Two-electron density-matrix bounds for CH₃AsH with C–As at 3.9 Å, (5e, 5o)

The model geometry is Cs, with these bond lengths in Å: C–As 1.97; C–H1 1.09; C–H2, C–H3 1.10; As–H4 1.53. Angles: H1–C–As 109°, H2–C–As 111°, H4–As–C 94°. Dihedrals: H2–C–As–H4 −60°, H1–C–As–H4 180°. From there C–As is set to 3.9 Å, the pieces moving rigidly. H is the Coulomb Hamiltonian of 5 electrons in the 5 natural orbitals of a ²A″ CASSCF/cc-pVDZ solution, with 19 inner orbitals (14 a′, 5 a″) kept full. This finite model is defined by its integrals in double precision, and its lower bounds say nothing about the continuum.

Orbitals (Cs labels; main atomic weights):
1 (a′): σ(C–H1); H1 1s 43%, C 2p 43%
2 (a′): σ(C–As); As 4p 52%, C 2p 43%
3 (a″): As 4p
4 (a′): σ*(C–As); As 4p 48%, C 2p 44%
5 (a′): σ*(C–H1); H1 1s 53%, C 2p 31%

The determinant Φ with occupations |22100⟩ and unpaired spins up lies at −2274.1465 hartree. E is H's lowest doublet eigenvalue, in millihartree (mEh) from there, and −E will be called the correlation energy. How closely does each positivity condition bound E, and what does it forbid?

Energy bounds are rounded outwards (lower ones down, upper ones up). The gaps and percentages that follow come from the printed numbers, and are rounded down where marked ≥.

⟨H⟩ is linear in the one- and two-electron density matrices (the moments), so its minimum under conditions that every state obeys is a lower bound, here certified in interval arithmetic. The minimizing moments are called the optimum. With annihilators a, occupations n = a†a and their total N, ⟨B†B⟩ ≥ 0 for any linear combination B of monomials aa (D), a†a† (Q) or a†a (G). For aaa (T1) or a†aa (T2), the three-electron terms cancel in ⟨B†B + BB†⟩ ≥ 0. With S_z = S = 1/2, the sum rules are ⟨X(N↑ − 3)⟩ = ⟨X(N↓ − 2)⟩ = ⟨XS₊⟩ = 0 for X = 1 or a†a. They fix 3 ↑↑, 6 ↑↓ and 1 ↓↓ electron pairs, and 1, 6 and 3 hole pairs. The 273 distinct moments fill blocks of these sizes.
operators | A′ | A″
D, Q, ΔS_z = 0 | 17 | 8
D, Q, ΔS_z = ±1 | 6 | 4
G, ΔS_z = 0 | 34 | 16
G, ΔS_z = ±1 | 17 | 8
T1, ΔS_z = ±1/2 | 28 | 22
T1, ΔS_z = ±3/2 | 4 | 6
T2, ΔS_z = ±1/2 | 104 | 71
T2, ΔS_z = ±3/2 | 28 | 22

H couples Φ by V = 165 mEh to a function with occupations |20120⟩ that lies Δ = 96 above it, so those two alone reach about Δ/2 − √(V² + Δ²/4) = −124. Full CI (35 ²A″ functions) gives a state Ψ with the leading weights |22100⟩ 0.503, |20120⟩ 0.284, |21110⟩ 0.203, |02102⟩ 0.0042, |00122⟩ 0.0025, |01112⟩ 0.0017 and occupations 1.981, 1.222, 1.000, 0.779, 0.019. With such a weight, Φ may lie well above the Hartree–Fock determinant, which would make relative gaps look smaller. Ψ proves E ≤ −150.2213 and is numerically exact, so a lower bound's gap to that is its own slack. Among cheaper upper bounds, CISD (26 functions) gives −142.2 and CISDT (34 functions) gives −145.5, with excitations counted by orbital occupations.

In the ladder, Pauli caps each spin orbital at one electron. An eigenvalue is the least value of a condition's mean square over B with coefficients of norm 1, and the last column has those below −10⁻⁵ of the next two conditions, at each optimum.
conditions | E ≥ | gap | gap over −E | seconds | eigenvalues
D | −1506 | 1355.7787 | 903% | 0.02 | Q −1.5, G −3.8
D+Pauli | −1265 | 1114.7787 | 742% | 0.03 | Q −1.0, G −2.6
DQ | −338.7 | 188.4787 | 125% | 0.03 | G −0.64, T1 −0.33
DG | −152.87 | 2.6487 | 1.8% | 0.06 | Q −0.042, T1 −0.043
DQG | −151.290 | 1.0687 | 0.71% | 0.08 | T1 −0.0047, T2 −0.0066
DQG+T1 | −150.2442 | 0.0229 | 0.015% | 0.1 | T2 −0.00023
DQG+T2 | −150.2225 | 0.0012 | 0.00080% | 0.5 | –
DQG+T1+T2 | −150.2221 | 0.0008 | 0.00053% | 0.6 | –

D alone lets orbital 3 [As 4p] hold 2.50 electrons, and Pauli closes 18% of the D gap.

The D+Pauli optimum violates Q, for example on orbital 3 [As 4p]. For B = a†₃↑a†₃↓, B†B = (1−n₃↑)(1−n₃↓) = 1 − n₃↑ − n₃↓ + n₃↑n₃↓ has the rounded mean 0.000 in Ψ, but −1.000 in that optimum. In all, Q closes 83% of the D+Pauli gap. Imposing this inequality alone gives E ≥ −1261, or 0.4% of the gain from Q.

The DQ optimum violates G, for example on orbitals 2 [σ(C–As)], 3 [As 4p] and 4 [σ*(C–As)]. Take B₁ = a†₃↑a₂↓ and B₂ = a†₃↑a₄↓.
rounded mean of | Ψ | DQ
B₁†B₁ = n₂↓(1−n₃↑) = n₂↓ − n₂↓n₃↑ | 0.000 | −0.009
B₂†B₂ = (1−n₃↑)n₄↓ = n₄↓ − n₃↑n₄↓ | 0.000 | −0.023
B₁†B₂ = (1 − n₃↑)a†₂↓a₄↓ | 0.000 | 0.349
The last column's −0.023 for B₂ is already impossible, and the cross term makes it worse. For B = B₁ − B₂, ⟨B†B⟩ = −0.009 − 0.023 − 2×0.349 = −0.730, against 0.000 in Ψ. In all, G closes 99.4% of the DQ gap. Imposing this 2×2 block alone gives E ≥ −337.2, or 0.8% of the gain from G. All of G on these 3 orbitals gives E ≥ −239.1, or 53% of that gain.

The DG optimum violates Q, for example on orbitals 1 [σ(C–H1)], 2 [σ(C–As)] and 4 [σ*(C–As)]. Take B₁ = a†₂↑a†₄↓, B₂ = a†₂↓a†₄↑ and B₃ = a†₁↑a†₁↓.
rounded mean of | Ψ | DG
B₁†B₁ = (1−n₂↑)(1−n₄↓) = 1 − n₂↑ − n₄↓ + n₂↑n₄↓ | 0.034 | 0.035
B₂†B₂ = (1−n₂↓)(1−n₄↑) = 1 − n₂↓ − n₄↑ + n₂↓n₄↑ | 0.034 | 0.034
B₃†B₃ = (1−n₁↑)(1−n₁↓) = 1 − n₁↑ − n₁↓ + n₁↑n₁↓ | 0.009 | 0.011
B₁†B₂ = a₄↓a₂↑a†₂↓a†₄↑ = a†₂↓a†₄↑a₄↓a₂↑ | 0.034 | 0.034
B₁†B₃ = a₄↓a₂↑a†₁↑a†₁↓ = a†₁↑a†₁↓a₄↓a₂↑ | 0.001 | 0.027
B₂†B₃ = a₄↑a₂↓a†₁↑a†₁↓ = a†₁↑a†₁↓a₄↑a₂↓ | 0.001 | −0.019
For B = B₁ − B₂ − B₃, the last column gives ⟨B†B⟩ = 0.035 + 0.034 + 0.011 − 2×0.034 − 2×0.027 − 2×0.019 = −0.080, against 0.009 in Ψ. In all, Q closes 60% of the DG gap. Imposing this 3×3 block alone gives E ≥ −152.49, or 24% of the gain from Q. All of Q on these 3 orbitals gives E ≥ −151.408, or 93% of that gain.

The DQG optimum violates T1, for example on orbitals 1 [σ(C–H1)], 3 [As 4p] and 5 [σ*(C–H1)]. For B = a₅↓a₃↑a₁↑ (braces are anticommutators), {B†, B} = n₁↑n₃↑n₅↓ + (1−n₁↑)(1−n₃↑)(1−n₅↓) = 1 − n₁↑ − n₃↑ − n₅↓ + n₁↑n₃↑ + n₁↑n₅↓ + n₃↑n₅↓ has the mean 0.0003 in Ψ, but −0.0012 in that optimum. In all, T1 closes 98% of the DQG gap. Imposing this inequality alone gives E ≥ −151.288, or 0.2% of the gain from T1. All of T1 on these 3 orbitals gives E ≥ −151.111, or 17% of that gain.

The DQG optimum violates T2, for example on orbitals 1 [σ(C–H1)] and 3 [As 4p]. For B = a†₁↑a₃↓a₁↓, {B†, B} = (1−n₁↑)n₁↓n₃↓ + n₁↑(1−n₁↓)(1−n₃↓) = n₁↑ − n₁↑n₁↓ − n₁↑n₃↓ + n₁↓n₃↓ has the mean 0.0004 in Ψ, but −0.0012 in that optimum. In all, T2 closes 99.9% of the DQG gap. Imposing this inequality alone gives E ≥ −151.288, or 0.2% of the gain from T2. All of T2 on these 2 orbitals gives E ≥ −151.269, or 2.0% of that gain.

T2 closes 97% of the DQG+T1 gap. Its eigenvalue −0.00023 at that optimum belongs to B = 0.45 a†₁↓a₄↑a₂↓ + 0.29 a†₁↓a₂↓a₂↑ + 0.27 a†₁↓a₄↓a₄↑ − 0.24 a†₂↓a₄↓a₂↑ + 0.24 n₅↓a₁↑ + …

The optima's moments, here and above, are uncertified. In this selection, n with no arrow counts both spins, and S is an orbital's spin.
rounded mean of | Ψ | DQG+T1+T2 | DQG+T1 | DQG | DQ
n₁ | 1.981 | 1.981 | 1.981 | 1.980 | 1.641
n₂ | 1.222 | 1.222 | 1.222 | 1.231 | 1.056
n₃ | 1.000 | 1.000 | 1.000 | 1.000 | 1.000
n₄ | 0.779 | 0.779 | 0.778 | 0.769 | 0.944
n₅ | 0.019 | 0.019 | 0.018 | 0.020 | 0.359
a†₄↑a†₄↓a₂↓a₂↑ | −0.381 | −0.381 | −0.381 | −0.381 | −0.125
a†₅↑a†₅↓a₁↓a₁↑ | −0.091 | −0.091 | −0.091 | −0.093 | −0.093
S₂·S₃ | −0.102 | −0.102 | −0.102 | −0.103 | −0.198
S₃·S₄ | −0.102 | −0.102 | −0.102 | −0.100 | −0.199

So −150.2221 ≤ E ≤ −150.2213. CISD provably holds at least 142.2/151.290 ≥ 93.9% of the correlation energy by DQG, and 142.2/150.2221 ≥ 94.6% by DQG+T1+T2.